Can H₄³⁺ as an evenly spaced chain hold together at any size?

Nuclei 1–4, each of charge 1, are fixed on the z axis at 0, a, 2a and 3a. An electron in ℝ³, at distances r₁, …, r₄ from them, has H = −½Δ − 1/r₁ − 1/r₂ − 1/r₃ − 1/r₄ in atomic units. Does its ground energy E(a), plus the nuclear repulsion, ever fall below hydrogen's −0.5? If the charges are multiplied by t, below which t* does some size fall under the scaled atom's −0.5t²?

Bounds are rounded outwards (lower ones down, upper ones up), with coefficients of −1/a² rounded up and sizes after "up to" rounded down. The gap comes from the printed bounds.

The point group D∞h makes the sites within {1,4} and {2,3} equivalent. The repulsion is u/a with u = 3/1 + 2/2 + 1/3, which with exact distances is between 4.33 and 4.34. So H₄³⁺ can be bound only where B = a(−0.5 − E) exceeds u.

Large a. For any vector field F, ‖∇ψ + Fψ‖² ≥ 0 shows that E is above the least value of W = potential + ½div F − ½F². Take F radial, of size Z(1 − r²/(0.5a)²), within 0.5a of each nucleus Z, and zero elsewhere. There the other charges Z′, at distances xa, attract by at most Φ/a + Gr/a², with Φ = Σ Z′/x and G = Σ Z′/(x(x − 0.5)). So W ≥ −Z²/2 − Φ/a − Gr/a² + (Z²r²/2 − 2Zr)/(0.5a)². Minimizing over r leaves −Z²/2 − Φ/a − (2 + 0.25G/Z)²/(0.5a²). Outside, W is harmonic, and it jumps up on leaving a sphere, so it is no lower. With exact distances and Φ and G rounded up, E is above the least of these:
site 1: Φ = 1/1 + 1/2 + 1/3 ≈ 1.84 and G = 1/(1×0.5) + 1/(2×1.5) + 1/(3×2.5) ≈ 2.47, giving −0.5 − 1.84/a − 13.8/a²;
site 2: Φ = 2/1 + 1/2 ≈ 2.5 and G = 2/(1×0.5) + 1/(2×1.5) ≈ 4.34, giving −0.5 − 2.5/a − 19.1/a².

Small a. E rises with a (Lieb–Simon) from the united atom's −8, so B ≤ u up to a = 4.33/7.5 ≥ 0.57. Birman–Schwinger floors carry that on. They keep 12 shells of Sturmians a site, and overstate the attraction by giving all later shells the next one's strength, 1/13:
E(0.57) ≥ −3.92 covers a ≤ 4.33/3.42, so up to 1.2.
E(1.2) ≥ −2.56 covers a ≤ 4.33/2.06, so up to 2.1.
E(2.1) ≥ −1.78 covers a ≤ 4.33/1.28, so up to 3.3.
E(3.3) ≥ −1.32 covers a ≤ 4.33/0.82, so up to 5.2.
E(5.2) ≥ −1.02 covers a ≤ 4.33/0.52, so up to 8.3.
E(8.3) ≥ −0.843 covers a ≤ 4.33/0.343, so up to 12.
From 12 on, the large-a formula gives B ≤ 4.1 ≤ 4.33. So no size of this H₄³⁺ is bound. With 1, 2, 3, 4, 6 and 8 shells the steps only get to 1.4, 2.7, 4, 5.4, 8.1 and 10. It takes 6 steps with 12 shells (0.4 s) and 6 steps with 16 shells (0.6 s).

Charges times t, at size a/t, have t² times the energy and t³ times the repulsion, so t* = sup B/u. (Below it the cluster beats one atom and bare nuclei, though it may still break up in other ways.) The floors below use 20 shells, or where starred Neumann bracketing with a sphere around each nucleus. Between rows E rises, and a²E lies above its chord, being a minimum of functions linear in a. That gives a ceiling on B throughout the stretch from the row before. The last column, from Gaussians, is uncertified.
a | E ≥ | B ≤ | B ≤, throughout | B ≈
0.5 | −4.183 | 1.85 | 2.10 | 1.84
1 | −2.852 | 2.36 | 2.36 | 2.35
1.5 | −2.212 | 2.57 | 2.57 | 2.57
2 | −1.832 | 2.67 | 2.67 | 2.66
2.5 | −1.580 | 2.70 | 2.71 | 2.70
3 | −1.401 | 2.71 | 2.72 | 2.70
4 | −1.166 | 2.67 | 2.73 | 2.65
5 | −1.024 | 2.62 | 2.68 | 2.60
6 | −0.9310 | 2.59 | 2.63 | 2.56
8 | −0.8236 | 2.59 | 2.66 | 2.51
10 | −0.7648 | 2.65 | 2.68 | 2.50
12 | −0.7287 | 2.75 | 2.76 | 2.50
15 | −0.6964 | 2.95 | 2.97 | 2.50
20 | −0.6690* | 3.38 | 3.42 | 2.50
25 | −0.6293* | 3.24 | 3.46 | 2.50
Beyond 25, the large-a formula gives B ≤ 3.27. At a = 2.5 a Sturmian trial function has E ≤ −1.577, so B reaches 2.69. The ceiling 3.46 comes from 20 ≤ a ≤ 25, where B is really about 2.50, so most of the slack there is in the floors. So 2.69/4.34 ≤ t* ≤ 3.46/4.33, or t* is in [0.619, 0.800], a gap of 29% of the lower end.